Three proposed lower bounds for three attracting masses, 1, 2 and 5

In the 3D continuum (ħ = 1), three particles with masses 1, 2 and 5 have
H = p₁²/2 + p₂²/4 + p₃²/10 − 5/r₁₂ − 1/r₁₃ − 2/r₂₃.
E is the bottom of the spectrum at zero total momentum.
Test these claims.
(a) The local energy of exp(−10r₁₂/3 − 5r₁₃/6 − 20r₂₃/7) is −325/28 − (25/9)·cos θ₁ − (100/21)·cos θ₂ − (10/21)·cos θ₃, with θᵢ the angle at i. A triangle's cosines sum to at most 3/2, at 60°, so E ≥ −325/28 − (25/9 + 100/21 + 10/21)/2.
(b) Replace each −g/r by its tangent in r², −3g/(2d) + gr²/(2d³), with g/d³ = mᵢmⱼ. All six modes then have frequency √8, so E ≥ 3√8 − 1.5·(50^(1/3) + 5^(1/3) + 40^(1/3)).
(c) The local energy of exp(−5r₁₂/3 − 5r₁₃/12 − 10r₂₃/7) is at least its value for a large triangle, where the 1/r terms vanish and no cosine exceeds 1: E ≥ (−25/3 − 5/12 − 20/7 − 25/9 − 100/21 − 10/21)/4.

Final and intermediate bounds are rounded outwards (lower ones down, upper ones up) unless marked otherwise, with their coefficients rounded in the safe direction. The gap comes from the printed bounds.

1. A trial state. Any state's mean energy bounds E from above. Put r₁₂ = x + y, r₁₃ = x + z, r₂₃ = y + z, with volume r₁₂r₁₃r₂₃ dx dy dz. For the weight exp(−αx − βy − γz), let Π = αβγ. In units of 1/Π³, the overlap (the integral of 1) is 2(α + β + γ)(αβ + αγ + βγ) − 4Π, and the integral of 1/r₁₂ is 2α²β² + (α + β + γ)Π. By parts, ψ = e^(−F) has ⟨p²⟩ = ⟨∇²F⟩/2. Take ψ = exp(−r₁₂ − r₁₃/2 − r₂₃).
ψ² has (α, β, γ) = (3, 4, 3), Π = 36 and overlap 2·10·33 − 4·36 = 516. 1/r₁₂ gives 2·12² + 360 = 648, 1/r₁₃ gives 2·9² + 360 = 522 and 1/r₂₃ gives 2·12² + 360 = 648.
Then p₁² gives 648 + (1/2)·522 = 909, p₂² gives 648 + 648 = 1296 and p₃² gives (1/2)·522 + 648 = 909. The kinetic energy is (1/2)·909 + (1/4)·1296 + 0.1·909 = 869.4 and the net attraction is 5·648 + 522 + 2·648 = 5058.
Multiplying the exponents by λ gives ⟨H⟩ ≤ 1.6849λ² − 9.8023λ. At λ ≈ 2.909, E ≤ −9.8023²/(4·1.6849) ≤ −14.25.

2. A bound that holds. Each of these momenta is conjugate to its pair's separation, and is squared using p₁ + p₂ + p₃ = 0:
k₁₂ = 0.7p₁ − 0.3p₂, k₁₂² = 0.7p₁² + 0.3p₂² − 0.21p₃²
k₁₃ = p₁/2 − p₃/2, k₁₃² = p₁²/2 − p₂²/4 + p₃²/2
k₂₃ = p₂/3 − 2p₃/3, k₂₃² = −2p₁²/9 + p₂²/3 + 2p₃²/3
The kinetic energy is at least 80k₁₂²/117 + 2k₁₃²/13 + k₂₃²/4, term by term:
p₁²: 0.7·(80/117) + (1/2)(2/13) − (2/9)(1/4) = 1/2
p₂²: 0.3·(80/117) − (1/4)(2/13) + (1/3)(1/4) = 1/4
p₃²: −0.21·(80/117) + (1/2)(2/13) + (2/3)(1/4) = 0.1
As ak² − g/r ≥ −g²/(4a), E ≥ −(25/(80/117) + 1/(2/13) + 4/(1/4))/4 = −945/64 ≥ −14.77.

3. The claims.
(a) comes to −15.61 (rounded up). That's true, as E ≥ −14.77, but the argument fails. With unequal weights the equilateral triangle isn't the worst: the cosine terms reach 100/21 + 25/9 − 10/21 ≈ 7.063, not 4.008.
(b) comes to −4.74 (rounded down), and is false: the trial state lies at least 9.51 below it. −1/r is concave in r², so its tangents lie above it, and the number is an upper bound.
(c) comes to −4.91 (rounded down), and is false: the trial state lies at least 9.34 below it. Those exponents are half the cusp values, so −5/(2r₁₂) − 1/(2r₁₃) − 1/r₂₃ is left over and the local energy has no lower bound.

Result: −14.77 ≤ E ≤ −14.25. The gap is 3.6% of the trial state's total binding, 14.25.